# Second-order perturbation theory made rigorous with dressed annihilators: two C–H σ bonds of N-methylacetamide with its C3–O bond stretched to 2.95 Å

N-methylacetamide (C₃H₇NO, SMILES CNC(C)=O, with its heavy atoms numbered from the left), with its C3–O bond stretched from 1.21 to 2.95 Å. Bond lengths in Å: C4–H10, C4–H11 1.09. We keep 4 electrons in 4 localized RHF/6-31G orbitals, and freeze the other 36. Filled in the mean field: 1 = σ(C4–H10), 2 = σ(C4–H11). Empty: 3 = σ*(C4–H10), 4 = σ*(C4–H11).

H = Σ h_pq E_pq + ½ Σ (pq|rs) (E_pq E_rs − δ_qr E_ps), where E_pq = a†_p↑ a_q↑ + a†_p↓ a_q↓. It is defined by these rounded integrals, in millihartree, with h_pq = h_qp and (pq|rs) = (qp|rs) = (rs|pq). Any others are zero.
h11 = −2144, h22 = −2141, h33 = −1286, h44 = −1272, h12 = −141, h13 = −168, h14 = −57, h23 = −56, h24 = −169, h34 = −33
(11|11) = 671, (11|22) = 409, (11|33) = 627, (11|44) = 412, (22|22) = 682, (22|33) = 418, (22|44) = 634, (33|33) = 633, (33|44) = 421, (44|44) = 638
(12|12) = 19, (13|13) = 156, (14|14) = 20, (23|23) = 21, (24|24) = 158, (34|34) = 20
(11|12) = 20, (11|13) = −7, (11|14) = 10, (11|23) = 27, (11|24) = 95, (11|34) = 7, (22|12) = 20, (22|13) = 96, (22|14) = 27, (22|23) = 9, (22|24) = −4, (22|34) = 7, (33|12) = 13, (33|13) = −15, (33|14) = 6, (33|23) = 20, (33|24) = 101, (33|34) = 1, (44|12) = 13, (44|13) = 100, (44|14) = 21, (44|23) = 5, (44|24) = −17, (44|34) = 2
(12|13) = 7, (12|14) = 17, (12|23) = 17, (12|24) = 7, (12|34) = 15, (13|14) = 3, (13|23) = −5, (13|24) = 41, (13|34) = −5, (14|23) = 15, (14|24) = −4, (14|34) = 18, (23|24) = 3, (23|34) = 18, (24|34) = −5

Proved bounds are rounded outwards, and the gaps between them come from the printed numbers. Means, estimates and other approximate numbers below are rounded one at a time, so a list of them can miss its exact total in the last digit, and one that shows as zero may just be small.

The aim is to bound the lowest energy E of 4 electrons from below. The plan, which follows Hastings, is to square operators that annihilate the ground state to first order in the repulsion. Write E12 for E_pq with p = 1 and q = 2, n1 = E11, T12 = E12 + E21, a1 = a_1↑ and |A|² = A†A.

## Normal order about the mean field

The mean-field determinant Φ = |2200⟩ has the energy −5619, which is worked out below. Let i and j run over its filled orbitals and a and b over its empty ones, and count holes and excited electrons by x1 = 2 − n1, x2 = 2 − n2, x3 = n3 and x4 = n4. Then
H = −5619 + F + V + V† + W,
where V = ½ Σ (ia|jb) E_ai E_bj excites two electrons:
V = 78 E31² + 3 E31E41 − 5 E31E32 + 41 E31E42 + 10 E41² + 15 E41E32 − 4 E41E42 + 10.5 E32² + 3 E32E42 + 79 E42²
W is the rest of the repulsion, written with operators X_pq (p ≤ q) that give zero on Φ: the de-excitations E_ia, the T_ij and T_ab, and δn_p, which is n_p less its value in Φ. It is Σ (pq|rs) X_pq† X_rs, with a factor ½ on each term in which neither X is a de-excitation. That leaves a one-electron operator F. It is the Fock operator, measured from Φ,
674 x1 + 660 x2 + 627 x3 + 642 x4 − 101 T12 − 11 T34
less the self-repulsion that W gives to a single hole or excited electron, which is ½ Σ_k (ik|kj) or ½ Σ_c (ac|cb), summed over the orbitals on its own side:
F = 329 x1 + 309.5 x2 + 300.5 x3 + 313 x4 − 81 T12 − 12.5 T34

## A trial state

H is small enough to diagonalize numerically, so we use the ground state and its energy to choose a short trial state, allowing up to seven configurations and 26 determinants in all. For an upper bound, mix these configurations, where |↑↓20⟩ means a†_1↑ a†_2↓ a†_3↑ a†_3↓ acting on the vacuum, and so on:
φ1 = |2200⟩
φ2 = |2002⟩
φ3 = |0220⟩
φ4 = |↑↑↓↓⟩ + |↑↓↑↓⟩ − 2|↑↓↓↑⟩ − 2|↓↑↑↓⟩ + |↓↑↓↑⟩ + |↓↓↑↑⟩
φ5 = |0022⟩
φ6 = |↑↓20⟩ − |↓↑20⟩
φ7 = |2020⟩
The determinant |2200⟩ has the energy −2·2144 − 2·2141 + 671 + 682 + 4·409 − 2·19 = −5619. By the Slater–Condon rules, the lower triangle of ⟨φi|H + 5619|φj⟩ is
φ1: 0
φ2: 158, 1704
φ3: 156, 0, 1710
φ4: −246, −156, −156, 21990
φ5: 0, 156, 158, −246, 3418
φ6: 10, 0, −180, −126, −8, 3472
φ7: 21, 20, 19, 90, 20, −180, 2259
Take ψ = 100 φ1 − 9 φ2 − 9 φ3 + φ4 + φ5 − φ6 − φ7. Then ⟨ψ|H + 5619|ψ⟩ = −316305 and ⟨ψ|ψ⟩ = 10178, so E ≤ −5619 − 316305/10178 ≤ −5650.0.

For comparison, second-order perturbation theory lowers the energy by Σ (ia|jb)(2 (ia|jb) − (ib|ja))/(ε_a + ε_b − ε_i − ε_j). With the diagonal of the Fock matrix as ε, and one term for each set of orbitals, that is 24336/2602 + 18/2617 + 50/2588 + 5164/2603 + 400/2632 + 32/2618 + 441/2574 + 18/2589 + 24964/2604 ≈ 21.3. It is an estimate, and not a bound in either direction.

## Dropping the rest of the repulsion

W gives zero on Φ, so dropping it costs nothing at first order. But it has to be nonnegative, and the factor ½, or the rounding of the integrals, can spoil that. Here |E14|² has the coefficient 20, T34² has 10 and each of their cross terms 18, whose square is more than the product. Add a little of some |X|², and pay for that out of F, using |E_ia|² ≤ x_i + x_a, δn_p² ≤ 2 x_p, and T_pq² ≤ 2 x_p + 2 x_q for two filled or two empty orbitals. Where W has some to spare, it can give to F instead, because an integer q has q² ≥ ±q. We tune these amounts numerically for the best bound, together with the weights of the squares in the next section.

Since the δn add up to zero, δn4 can be eliminated, and an exact Cholesky factorization of the coefficients then shows that
W + 14 δn3² + 15 δn4² + 5 T12² + 20|E14|² + 19|E23|² + 6 T34² − 34 δn1² − 36 δn2² ≥ 0.
The terms after W are at most −4 x1 − 7 x2 + 59 x3 + 62 x4, which comes out of F.

## Dressing the annihilators

To first order the ground state is (1 − ½ Σ t_iajb E_ai E_bj) Φ, for some amplitudes t. To that order it is annihilated by a_a + θ_a and by a_i† + θ_i, where
θ_a = Σ t_iajb a_i E_bj (summed over i, j, b) and θ_i = −Σ t_iajb a_a† E_bj (summed over a, j, b).
Square each of these with a weight w_p, and add its partner w_p |θ_p†|², and the same for spin down. The squares contain w_p x_p, which comes out of F. Their cross terms add up to exactly V + V† if
t_iajb = (ia|jb)/(w_i + w_a + w_j + w_b).
What remains is the anticommutator w_p (θ†θ + θθ†), in which the partner has cancelled the terms with six fermion operators. To bound it, expand θ = Σ c_m m, where each m is a different product of three operators that create holes or excited electrons. Each m†m + mm† is at most 1. If m and m′ have no factor in common, m† anticommutes with m′. If they share one or two factors, their cross terms are at most ½ |c c′| or |c c′| times the number of holes and excited electrons in the spin orbitals that they don't share.

The constants add up to the second-order formula with w_a in place of ε_a and −w_i in place of ε_i, so the weights should be as large as F allows. Its coefficients of x, after paying for W, are (333, 316.5, 241.5, 251). There are as many holes as excited electrons, so a chemical potential can move any amount from one side to the other. Only the sums w_i + w_a matter, and the tightest limit is about w2 + w3 ≤ 558. It can be worth exceeding a limit, but then the leftover one-electron operator goes negative, and that is paid for below. To avoid that, some must also be kept back for the cross terms, and a term b T_pq between two filled or two empty orbitals needs the amounts kept back from them to have a product of about b² or more. We alternate between tuning and adjusting what is kept back for the cross terms, and stop after three adjustments. Tuning the weights numerically, together with the changes to W, gives
w1 = 233, w2 = 220, w3 = 220, w4 = 229
The second-order formula then gives 24336/906 + 18/915 + 50/893 + 5164/902 + 400/924 + 32/911 + 441/880 + 18/889 + 24964/898 ≈ 61.5.
With Σ for the sum over the two spins, and rounding up,
θ1 = −(156/906) a3†E31 − (3/915) a3†E41 + (5/893) a3†E32 − (41/902) a3†E42 − (3/915) a4†E31 − (20/924) a4†E41 − (15/902) a4†E32 + (4/911) a4†E42
233 Σ (θ1†θ1 + θ1θ1†) ≤ 15.6 + 2.4 x1 + 2.9 x2 + 3.8 x3 + 4 x4
θ2 = (5/893) a3†E31 − (15/902) a3†E41 − (21/880) a3†E32 − (3/889) a3†E42 − (41/902) a4†E31 + (4/911) a4†E41 − (3/889) a4†E32 − (158/898) a4†E42
220 Σ (θ2†θ2 + θ2θ2†) ≤ 15.4 + 2.8 x1 + 2.3 x2 + 3.9 x3 + 3.7 x4
θ3 = (156/906) a1E31 + (3/915) a1E41 − (5/893) a1E32 + (41/902) a1E42 − (5/893) a2E31 + (15/902) a2E41 + (21/880) a2E32 + (3/889) a2E42
220 Σ (θ3†θ3 + θ3θ3†) ≤ 14.8 + 3.8 x1 + 4 x2 + 2.3 x3 + 2.7 x4
θ4 = (3/915) a1E31 + (20/924) a1E41 + (15/902) a1E32 − (4/911) a1E42 + (41/902) a2E31 − (4/911) a2E41 + (3/889) a2E32 + (158/898) a2E42
229 Σ (θ4†θ4 + θ4θ4†) ≤ 15.9 + 4 x1 + 3.8 x2 + 2.8 x3 + 2.4 x4

Subtracting all this leaves the one-electron operator
87 x1 + 83.5 x2 + 8.7 x3 + 9.2 x4 − 81 T12 − 12.5 T34
It is zero in Φ. Filling the lowest eigenvectors of its matrix, with their eigenvalues bounded in exact arithmetic, shows that it is never below 0. Hence
E ≥ −5619 − 15.6 − 15.4 − 14.8 − 15.9 = −5680.7

The lower bound is at most 30.7 below the upper bound. Evaluating each nonnegative part in ψ shows where that slack lies.

| part | slack |
| --- | --- |
| the squares of the dressed operators | 15.2 |
| their partners | 0.5 |
| the bounds on the anticommutators | 1.2 |
| the dropped W, and the bounds on the terms added to it | 10.7 |
| the leftover one-electron operator | 3.0 |
| rounding of the total and of the rows above | 0.1 |

We also tried keeping parts of |E13|² and |E24|² back from W and dressing them too, but that raised the bound by only about 0.1, so we stay with the simpler proof. For such a try we roughly estimate each de-excitation's gain, and take up to four, in the order of their orbitals, from those whose estimates are over 8% of the largest.

## Result

So −5680.7 ≤ E ≤ −5650.0 is proved for this Hamiltonian. The window is 30.7 millihartree wide, against the 31 by which the upper bound lies below the mean-field determinant. Diagonalizing in floating point gives E ≈ −5650.4, which isn't part of the proof.

# The same method for one C–H σ bond and two empty orbitals of methylsodium with its C–H5 bond stretched to 1.25 Å

Methylsodium (CH₃Na, SMILES [Na]C), with its C–H5 bond stretched from 1.09 to 1.25 Å. Its heavy atoms lie in the xy plane. We keep 2 electrons in 4 localized RHF/cc-pVDZ orbitals, and freeze the other 18. Filled in the mean field: 1 = σ(C–H5). Empty: 2 = pz(Na), 3 = p(Na), 4 = σ*(C–H5).

H = Σ h_pq E_pq + ½ Σ (pq|rs) (E_pq E_rs − δ_qr E_ps), where E_pq = a†_p↑ a_q↑ + a†_p↓ a_q↓. It is defined by these rounded integrals, in millihartree, with h_pq = h_qp and (pq|rs) = (qp|rs) = (rs|pq). Any others are zero.
h11 = −1100, h22 = −222, h33 = −230, h44 = −432, h13 = 45, h14 = 15, h34 = −2
(11|11) = 613, (11|22) = 143, (11|33) = 150, (11|44) = 585, (22|22) = 171, (22|33) = 151, (22|44) = 145, (33|33) = 171, (33|44) = 151, (44|44) = 610
(13|13) = 6, (14|14) = 152, (23|23) = 10, (34|34) = 3
(11|13) = −45, (11|14) = −15, (11|34) = −1, (22|13) = 1, (22|14) = 10, (33|13) = 2, (33|14) = 6, (33|34) = 1, (44|13) = −43, (44|14) = 1, (44|34) = −4
(12|23) = 1, (13|14) = 1, (14|34) = −17

The aim is to bound the lowest energy E of 2 electrons from below.

## Normal order about the mean field

The mean-field determinant Φ = |2000⟩ has the energy −1587, which is worked out below. Let i and j run over its filled orbitals and a and b over its empty ones, and count holes and excited electrons by x1 = 2 − n1, x2 = n2, x3 = n3 and x4 = n4. Then
H = −1587 + F + V + V† + W,
where V = ½ Σ (ia|jb) E_ai E_bj excites two electrons:
V = 3 E31² + E31E41 + 76 E41²
W is the rest of the repulsion, written with operators X_pq (p ≤ q) that give zero on Φ: the de-excitations E_ia, the T_ij and T_ab, and δn_p, which is n_p less its value in Φ. That leaves a one-electron operator F. It is the Fock operator, measured from Φ,
487 x1 + 64 x2 + 64 x3 + 586 x4 − 5 T34
less the self-repulsion that W gives to a single hole or excited electron, which is ½ Σ_k (ik|kj) or ½ Σ_c (ac|cb), summed over the orbitals on its own side:
F = 180.5 x1 − 26.5 x2 − 28 x3 + 279.5 x4 − 3.5 T34

## A trial state

H is small enough to diagonalize numerically, so we use the ground state and its energy to choose a short trial state, allowing up to seven configurations and 26 determinants in all. For an upper bound, mix these configurations, where |2000⟩ means a†_1↑ a†_1↓ acting on the vacuum, and so on:
φ1 = |2000⟩
φ2 = |0002⟩
The determinant |2000⟩ has the energy −2·1100 + 613 = −1587. By the Slater–Condon rules, the lower triangle of ⟨φi|H + 1587|φj⟩ is
φ1: 0
φ2: 152, 1333
Take ψ = 50 φ1 − 6 φ2. Then ⟨ψ|H + 1587|ψ⟩ = −43212 and ⟨ψ|ψ⟩ = 2536, so E ≤ −1587 − 43212/2536 ≤ −1604.0.

For comparison, second-order perturbation theory lowers the energy by Σ (ia|jb)(2 (ia|jb) − (ib|ja))/(ε_a + ε_b − ε_i − ε_j). With the diagonal of the Fock matrix as ε, and one term for each set of orbitals, that is 36/1102 + 2/1624 + 23104/2146 ≈ 10.8.

## Dropping the rest of the repulsion

W gives zero on Φ, so dropping it costs nothing at first order. But it has to be nonnegative, and the factor ½, or the rounding of the integrals, can spoil that. Here δn1² has the coefficient 306.5, |E13|² has 6 and each of their cross terms −45, whose square is more than the product. Add a little of some |X|², and pay for that out of F, using |E_ia|² ≤ x_i + x_a, δn_p² ≤ 2 x_p, and T_pq² ≤ 2 x_p + 2 x_q for two filled or two empty orbitals. Where W has some to spare, it can give to F instead, because an integer q has q² ≥ ±q.

Since the δn add up to zero, δn4 can be eliminated, and an exact Cholesky factorization of the coefficients then shows that
W + |E12|² + 4|E13|² + T34² − δn1² − 22 δn4² ≥ 0.
The terms after W are at most 4 x1 + x2 + 6 x3 − 20 x4, which comes out of F.

## Dressing the annihilators

The constants add up to the second-order formula with w_a in place of ε_a and −w_i in place of ε_i, so the weights should be as large as F allows. Its coefficients of x, after paying for W, are (176.5, −27.5, −34, 299.5). Only the sums w_i + w_a matter, and the tightest limit is about w1 + w3 ≤ 142.5. It can be worth exceeding a limit, but then the leftover one-electron operator goes negative, and that is paid for below. Tuning the weights numerically, together with the changes to W, gives
w1 = 61, w2 = 0, w3 = 61, w4 = 413
The second-order formula then gives 36/244 + 2/596 + 23104/948 ≈ 24.5.
With Σ for the sum over the two spins, and rounding up,
θ1 = −(6/244) a3†E31 − (1/596) a3†E41 − (1/596) a4†E31 − (152/948) a4†E41
61 Σ (θ1†θ1 + θ1θ1†) ≤ 3.3 + 0.3 x3 + 0.3 x4
θ3 = (6/244) a1E31 + (1/596) a1E41
61 Σ (θ3†θ3 + θ3θ3†) ≤ 0.1 + 0.1 x3 + 0.1 x4
θ4 = (1/596) a1E31 + (152/948) a1E41
413 Σ (θ4†θ4 + θ4θ4†) ≤ 21.3 + 0.2 x3 + 0.2 x4

Subtracting all this leaves the one-electron operator
115.5 x1 − 27.5 x2 − 95.6 x3 − 114.1 x4 − 3.5 T34
It is zero in Φ. Filling the lowest eigenvectors of its matrix, with their eigenvalues bounded in exact arithmetic, shows that it is never below 0. Hence
E ≥ −1587 − 3.3 − 0.1 − 21.3 = −1611.7

The lower bound is at most 7.7 below the upper bound.

| part | slack |
| --- | --- |
| the squares of the dressed operators | 1.7 |
| their partners | 0.3 |
| the bounds on the anticommutators | 0.2 |
| the dropped W, and the bounds on the terms added to it | 5.4 |
| the leftover one-electron operator | 0.0 |
| rounding of the total and of the rows above | 0.1 |

## Dressing the de-excitations too

The squares would vanish on the ground state, to first order, if their amplitudes were right. But moving the pair from 1 to 4 has t ≈ 0.16, against 0.12 in ψ, because its denominator is too small. The dropped W contains (ia|ia) |E_ia|², which repels the state in which both electrons have moved from i to a. So keep a part k |E_ia|² back from W, and dress it as well. Between the occupations (2, 0) and (0, 2) of i and a, |E_ia|² + t (E_ai² + E_ia²) + 2t² is at least the square 2 (t, 1)ᵀ(t, 1), and elsewhere it is nonnegative. That adds 2k to the denominator D = 2 w_i + 2 w_a of this one amplitude. If all of K = (ia|ia) could be kept, the gain would be K²/D − K²/(D + 2K).

| i → a | K | D | estimated gain |
| --- | --- | --- | --- |
| 1 → 3 | 6 | 244 | 0.0 |
| 1 → 4 | 152 | 948 | 5.9 |

But the more is kept, the more it costs to keep the rest of W nonnegative. In this step we consider only the de-excitations whose estimated gains are over 8% of the largest, and at most the first four of those. Try it for 1 → 4. Tuning everything again gives k = 106 for 1 → 4.

Since the δn add up to zero, δn4 can be eliminated, and an exact Cholesky factorization of the coefficients then shows that
W − 106|E14|² + |E12|² + 6|E13|² + 10 T34² − 13 δn4² ≥ 0.
Apart from those kept back, the terms after W are at most 7 x1 + x2 + 26 x3 + 7 x4, which comes out of F.

The weights from the same tuning are
w1 = 52, w2 = 0, w3 = 52, w4 = 392
for which the second-order formula gives 36/208 + 2/548 + 23104/1100 ≈ 21.2.
With the new denominators in the θ,
52 Σ (θ1†θ1 + θ1θ1†) ≤ 2.1 + 0.3 x3 + 0.3 x4
52 Σ (θ3†θ3 + θ3θ3†) ≤ 0.1 + 0.1 x3 + 0.1 x4
392 Σ (θ4†θ4 + θ4θ4†) ≤ 15 + 0.1 x3 + 0.1 x4
106 (|E14|² + (152/1100)(E41² + E14²)) ≥ −4.1

Subtracting all this leaves the one-electron operator
121.5 x1 − 27.5 x2 − 106.5 x3 − 120 x4 − 3.5 T34
It is zero in Φ. Filling the lowest eigenvectors of its matrix, with their eigenvalues bounded in exact arithmetic, shows that it is never below 0. Hence
E ≥ −1587 − 2.1 − 0.1 − 15 − 4.1 = −1608.3

The lower bound is at most 4.3 below the upper bound.

| part | slack |
| --- | --- |
| the squares of the dressed operators | 0.5 |
| their partners | 0.2 |
| the bounds on the anticommutators | 0.1 |
| the dressed E14 | 0.2 |
| the dropped W, and the bounds on the terms added to it | 3.3 |
| the leftover one-electron operator | 0.0 |

## Result

So −1608.3 ≤ E ≤ −1604.0 is proved for this Hamiltonian. The window is 4.3 millihartree wide, against the 17 by which the upper bound lies below the mean-field determinant. Diagonalizing in floating point gives E ≈ −1604.2, which isn't part of the proof.